Ising model on the strained honeycomb lattice, with J₁, J₂, J₃, J₄, J₅ and h

The infinite strained honeycomb lattice has sites (0,0), (0,2), repeated with periods (1,3) and (−1,3), with metric R² = 4x² + y². Each site has a spin σ = ±1, and H = Σ J σᵢσⱼ − Σ h σᵢ, counting each pair once, with couplings labelled by symmetry class.

class | R² | example | pairs per site
1 | 4 | (0,0) to (0,2) | 1/2
2 | 5 | (1,−1) to (0,0) | 1
3 | 13 | (0,0) to (1,3) | 2
4 | 16 | (0,0) to (2,0) | 1
5 | 20 | (0,0) to (2,2) | 1

Bound the ground-state energy per site, E₀, for (J₁, J₂, J₃, J₄, J₅, h) = (3, 2, −1, 1, −1, 5), (−3, −2, 1, 2, 2, 7), (4, −2, 1, 1, −1, 6), (12, 9, 7, 1, 3, 6), (3, 1, 1, 1, −1, 6) and (4, 2, 1, 1, 1, 1).

With spatial averages M = ⟨σ⟩ and C = ⟨σᵢσⱼ⟩, the energy per site is E = (1/2)J₁C₁ + J₂C₂ + 2J₃C₃ + J₄C₄ + J₅C₅ − hM. An inequality that holds in every state of a small cluster can be averaged over all the cluster's symmetry images. That makes it a linear constraint on these moments in any configuration, periodic or not. Below, a, b, c, … are the values on a cluster's sites, in order, and brackets give the classes of their pairs. Each step adds a constraint that the last optimum violates, and minimizes E again. The steps were picked from a wider search, with the final certificate known.

For (3, 2, −1, 1, −1, 5), E = −5M + (3/2)C₁ + 2C₂ − 2C₃ + C₄ − C₅. Term by term, E ≥ −25/2 at the moments (M, C₁, C₂, C₃, C₄, C₅) = (1, −1, −1, 1, −1, 1).
On the pair a (1,−1), b (0,0) [in class 2], L₁ = ⟨(1−a)(1−b)⟩ = 1 − 2M + C₂ ≥ 0. It was −2 at the last optimum; now linear programming gives E ≥ −17/2 at (1, −1, 1, 1, −1, 1).
On (0,0), (2,0) [in class 4], L₂ = ⟨(1−a)(1−b)⟩ = 1 − 2M + C₄ ≥ 0. It was −2; now E ≥ −15/2 at (0, −1, −1, 1, −1, 1).
On the triangle a (0,0), b (2,0), c (1,3) [ac, bc in class 3; ab in 4], ⟨(a+b−c)²⟩ = 3 − 4C₃ + 2C₄ ≥ 1, as the sum is odd, so L₃ = 1 − 2C₃ + C₄ ≥ 0. It was −2; now E ≥ −13/2 at (1, −1, 1, 1, 1, 1).
On (0,0), (0,2) [in class 1], L₄ = ⟨(1−a)(1−b)⟩ = 1 − 2M + C₁ ≥ 0. It was −2; now E ≥ −11/2 at (0, −1, −1, 1, 1, 1).
On (1,−1), (0,0), (2,2) [ab in 2; ac in 3; bc in 5], (a+b−c)² ≥ 1 gives L₅ = 1 + C₂ − C₃ − C₅ ≥ 0. It was −2; now E ≥ −9/2 at (0, −1, −1, 0, −1, 0).
On (1,−1), (0,0), (2,0) [ab, ac in 2; bc in 4], (a+b+c)² ≥ 1 gives L₆ = 1 + 2C₂ + C₄ ≥ 0. It was −2; now E ≥ −25/6 at (1/3, −1/3, −1/3, 1/3, −1/3, 1/3).
The certificate is E + 25/6 = (2/3)L₁ + (1/3)L₂ + (1/2)L₃ + (3/2)L₄ + L₅ + (1/6)L₆, in which no term is negative. From above, a search of periodic cells suggests σ = −1 only where 3x − y ≡ 0, 1 mod 9 (6-site cell). Per cell 2 of 3, 4 of 6, 4 of 12, 4 of 6 and 2 of 6 pairs are antiparallel, which matches the optimum, so E₀ = −25/6.
Relative to the ordering energy (a uniformly random configuration’s energy minus this one’s), 25/6, the gap went 200%, 104%, 80%, 56%, 32%, 8.0%, 0, and dropping one constraint reopens it to 32% (L₁), 8.0% (L₂), 16% (L₃), 56% (L₄), 32% (L₅) or 8.0% (L₆). For general couplings the multipliers are (J₂ + 2J₅ + h − J₁ − 2J₃ − 2J₄)/3 on L₁, (4J₃ + 4J₄ + h − J₁ − 2J₂ − 4J₅)/6 on L₂, (J₅ − 2J₃)/2 on L₃, J₁/2 on L₄, −J₅ on L₅ and (J₁ + 2J₂ + 2J₃ + 2J₄ + J₅ − h)/6 on L₆. Varying h alone, the proof holds for 3 ≤ h ≤ 6. Below 3 the structure is beaten by σ = −1 only where y ≡ 0 mod 3 (2-site cell), with moments (0, −1, −1, 1, 1, −1). Above 6 it is beaten by σ = +1 everywhere, with moments (1, 1, 1, 1, 1, 1).

For (−3, −2, 1, 2, 2, 7), E = −7M − (3/2)C₁ − 2C₂ + 2C₃ + 2C₄ + 2C₅. With L₁ to L₆, E ≥ −25/2 at (1, 1, 1, −1, 1, −1).
On (0,0), (2,2) [in class 5], L₇ = ⟨(1−a)(1−b)⟩ = 1 − 2M + C₅ ≥ 0. It was −2; now E ≥ −19/2 at (0, 1, 1, −1, −1, −1).
On (1,−1), (0,0), (0,2) [bc in 1; ab in 2; ac in 3], (a−b+c)² ≥ 1 gives L₈ = 1 − C₁ − C₂ + C₃ ≥ 0. It was −2; now E ≥ −13/2 at (0, −1, 1, −1, −1, −1).
On the sites of L₆, (b+c−a)² ≥ 1 gives L₉ = 1 − 2C₂ + C₄ ≥ 0. It was −2; now E ≥ −6 at (0, 0, 0, −1, −1, −1).
On the sites of L₃, (a+b+c)² ≥ 1 gives L₁₀ = 1 + 2C₃ + C₄ ≥ 0. It was −2; now E ≥ −11/2 at (1/2, 0, 1/2, −1/2, 0, 0).
The certificate is E + 11/2 = (3/2)L₂ + 2L₇ + (3/2)L₈ + (1/4)L₉ + (1/4)L₁₀. Take σ = −1 only where 3x − y ≡ 0, 10 mod 12 (4-site cell). Per cell 0 of 2, 2 of 4, 4 of 8, 4 of 4 and 4 of 4 pairs are antiparallel, and the moments are (0, 1, 0, 0, −1, −1), so E₀ = −11/2.
Relative to the ordering energy, 11/2, the gap went 127%, 73%, 18%, 9.1%, 0, and dropping one constraint reopens it to 27% (L₂), 55% (L₇), 55% (L₈), 9.1% (L₉) or 9.1% (L₁₀). The simpler choice of σ = +1 everywhere has moments (1, 1, 1, 1, 1, 1), so the certificate's nonzero term is L₁₀ = 4, and it lies (1/4)·4 = 1 above the lower bound.

For (4, −2, 1, 1, −1, 6), E = −6M + 2C₁ − 2C₂ + 2C₃ + C₄ − C₅. With L₁ to L₁₀, E ≥ −6 at (1/2, 0, 1/2, −1/2, 0, 1).
On (0,0), (1,3) [in class 3], L₁₁ = ⟨(1−a)(1−b)⟩ = 1 − 2M + C₃ ≥ 0. It was −1/2, but (0, −1, 1, −1, 1, 1) still reaches −6.
On the sites of L₅, (a−b+c)² ≥ 1 gives L₁₂ = 1 − C₂ + C₃ − C₅ ≥ 0. It was −2; now E ≥ −14/3 at (1/3, −1/3, 1/3, −1/3, −1/3, 1/3).
The certificate is E + 14/3 = (1/3)L₂ + 2L₄ + (1/2)L₉ + (1/6)L₁₀ + (2/3)L₁₁ + L₁₂. Take σ = −1 only where x − y ≡ 0 mod 3 (6-site cell). Per cell 2 of 3, 2 of 6, 8 of 12, 4 of 6 and 2 of 6 pairs are antiparallel, which matches the optimum, so E₀ = −14/3.
Relative to the ordering energy, 14/3, the gap went 29%, 29%, 0, and dropping one constraint reopens it to 7.1% (L₂), 71% (L₄), 14% (L₉), 7.1% (L₁₀), 7.1% (L₁₁) or 29% (L₁₂). As C₁ = −1/3 − (1/3)L₂ + L₄ + (1/3)L₁₀ − (2/3)L₁₁, any configuration within ε of E₀ has −1/3 − ε ≤ C₁ ≤ −1/3 + 2ε.

For (12, 9, 7, 1, 3, 6), E = −6M + 6C₁ + 9C₂ + 14C₃ + C₄ + 3C₅. With L₁ to L₁₂, E ≥ −31 at (0, −1, −1, −1, 1, −1).
On the sites of L₈, (a+b+c)² ≥ 1 gives L₁₃ = 1 + C₁ + C₂ + C₃ ≥ 0. It was −2; now E ≥ −19 at (0, 1, −1, −1, 1, −1).
On the sites of L₅, (a+b+c)² ≥ 1 gives L₁₄ = 1 + C₂ + C₃ + C₅ ≥ 0. It was −2; now E ≥ −13 at (1/3, −1/3, −1/3, −1/3, −1/3, −1/3).
The certificate is E + 13 = L₁₀ + 3L₁₁ + 6L₁₃ + 3L₁₄. Take σ = −1 only where y ≡ 0, 5 mod 6 (4-site cell). Per cell 2 of 2, 0 of 4, 8 of 8, 0 of 4 and 4 of 4 pairs are antiparallel, and the moments are (0, −1, 1, −1, 1, −1), so E₀ = −13.
Relative to the ordering energy, 13, the gap went 138%, 46%, 0, and dropping one constraint reopens it to 15% (L₁₀), 23% (L₁₁), 92% (L₁₃) or 46% (L₁₄). The simpler choice of σ = −1 only where y ≡ 0 mod 3 (2-site cell) has moments (0, −1, −1, 1, 1, −1), so the certificate's nonzero terms are L₁₀ = 4 and L₁₁ = 2, and it lies 4 + 3·2 = 10 above the lower bound.

For (3, 1, 1, 1, −1, 6), E = −6M + (3/2)C₁ + C₂ + 2C₃ + C₄ − C₅. With L₁ to L₁₄, E ≥ −29/6 at (1/3, −1/3, −1/3, −1/3, −1/3, 1).
On a (−1,−1), b (1,−1), c (0,0), d (0,2) [cd in 1; ac, bc in 2; ad, bd in 3; ab in 4], ⟨(a+b+c+d−1)²⟩ = 5 − 8M + 2C₁ + 4C₂ + 4C₃ + 2C₄ ≥ 1, so L₁₅ = 2 − 4M + C₁ + 2C₂ + 2C₃ + C₄ ≥ 0. It was −4/3; now E ≥ −4 at (1/2, 0, 0, 0, 0, 1).
The certificate is E + 4 = (3/8)L₂ + (7/8)L₄ + (1/2)L₁₁ + (1/4)L₁₂ + (5/8)L₁₅ + (3/4)(1 − C₅). Take σ = −1 only at (0,0), (2,2), with periods (2,6), (−2,6) (8-site cell). Per cell 2 of 4, 4 of 8, 8 of 16, 4 of 8 and 0 of 8 pairs are antiparallel, which matches the optimum, so E₀ = −4.
Relative to the ordering energy, 4, the gap went 21%, 0, and dropping one constraint reopens it to 7.5% (L₂), 29% (L₄), 4.2% (L₁₂) or 21% (L₁₅). Dropping just L₁₁ costs nothing. For general couplings the multipliers are (6J₄ + h − J₁ − 2J₂ − 4J₃)/8 on L₂, (3J₁ − 2J₂ − 4J₃ − 2J₄ + h)/8 on L₄, (h − J₁ − 2J₄)/2 on L₁₁, (J₁ − 2J₂ + 4J₃ + 2J₄ − h)/4 on L₁₂, (J₁ + 2J₂ + 4J₃ + 2J₄ − h)/8 on L₁₅ and (2J₂ + h − J₁ − 4J₃ − 2J₄ − 4J₅)/4 on (1 − C₅). Varying J₄ alone, the proof holds for 1/2 ≤ J₄ ≤ 3/2. Above 3/2 the structure is beaten by σ = −1 only where x + y ≡ 0 mod 4 (4-site cell), with moments (0, −1, 0, 0, −1, 1).

For (4, 2, 1, 1, 1, 1), E = −M + 2C₁ + 2C₂ + 2C₃ + C₄ + C₅. With L₁ to L₁₅, E ≥ −4 at (0, −1, 0, 0, −1, −1).
On (0,0), (2,0), (0,2) [ac in 1; ab in 4; bc in 5], (a+b+c)² ≥ 1 gives L₁₆ = 1 + C₁ + C₄ + C₅ ≥ 0. It was −2; now E ≥ −8/3 at (0, −1/3, −1/3, −1/3, −1/3, −1/3).
On a (1,−1), b (0,0), c (2,0), d (0,2), e (2,2) [bd, ce in 1; ab, ac in 2; ad, ae in 3; bc, de in 4; be, cd in 5], ⟨(a+b+c+d+e)²⟩ = 5 + 4C₁ + 4C₂ + 4C₃ + 4C₄ + 4C₅ ≥ 1, so L₁₇ = 1 + C₁ + C₂ + C₃ + C₄ + C₅ ≥ 0. It was −2/3; now E ≥ −9/4 at (1/4, −1/2, −1/2, 0, 1/2, −1/2).
On a (1,−1), b (0,0), c (2,0), d (0,2) [bd in 1; ab, ac in 2; ad in 3; bc in 4; cd in 5], ⟨(a+b+c+d−1)²⟩ = 5 − 8M + 2C₁ + 4C₂ + 2C₃ + 2C₄ + 2C₅ ≥ 1, so L₁₈ = 2 − 4M + C₁ + 2C₂ + C₃ + C₄ + C₅ ≥ 0. It was −1/2, but (1/4, −1/2, 0, −1/2, 1/2, −1/2) still reaches −9/4.
On a (0,0), b (2,0), c (0,2), d (1,3) [ac in 1; cd in 2; ad, bd in 3; ab in 4; bc in 5], ⟨(a+b+c+d−1)²⟩ = 5 − 8M + 2C₁ + 2C₂ + 4C₃ + 2C₄ + 2C₅ ≥ 1, so L₁₉ = 2 − 4M + C₁ + C₂ + 2C₃ + C₄ + C₅ ≥ 0. It was −1/2; now E ≥ −11/5 at (1/5, −3/5, −1/5, −1/5, 1/5, −1/5).
The certificate is E + 11/5 = (1/10)L₄ + (9/10)L₁₃ + (4/5)L₁₇ + (1/10)L₁₈ + (1/10)L₁₉. Take σ = −1 only where 3x − 2y ≡ 0, 2, 8, 9 mod 15 (10-site cell). Per cell 4 of 5, 6 of 10, 12 of 20, 4 of 10 and 6 of 10 pairs are antiparallel, which matches the optimum, so E₀ = −11/5.
Relative to the ordering energy, 11/5, the gap went 82%, 21%, 2.3%, 2.3%, 0, and dropping one constraint reopens it to 2.3% (L₄), 59% (L₁₃), 21% (L₁₇), 2.3% (L₁₈) or 2.3% (L₁₉). For general couplings the multipliers are (4J₁ − 4J₂ − 8J₃ + 4J₄ − 4J₅ + h)/10 on L₄, (J₁ + 4J₂ + 8J₃ − 14J₄ + 4J₅ − h)/10 on L₁₃, J₄ − J₅ on L₁₅, (J₁ − J₂ − 2J₃ + 6J₄ − J₅ − h)/5 on L₁₇, (6J₂ + 6J₅ + h − J₁ − 8J₃ − 6J₄)/10 on L₁₈ and (12J₃ + 6J₅ + h − J₁ − 4J₂ − 6J₄)/10 on L₁₉. Varying h alone, the proof holds for 0 ≤ h ≤ 5. Above 5 the structure is beaten by σ = −1 only where y ≡ 0, 5 mod 9 (6-site cell), with moments (1/3, −1/3, −1/3, −1/3, 1, −1/3).

The searches whose results were kept took 0.5 s.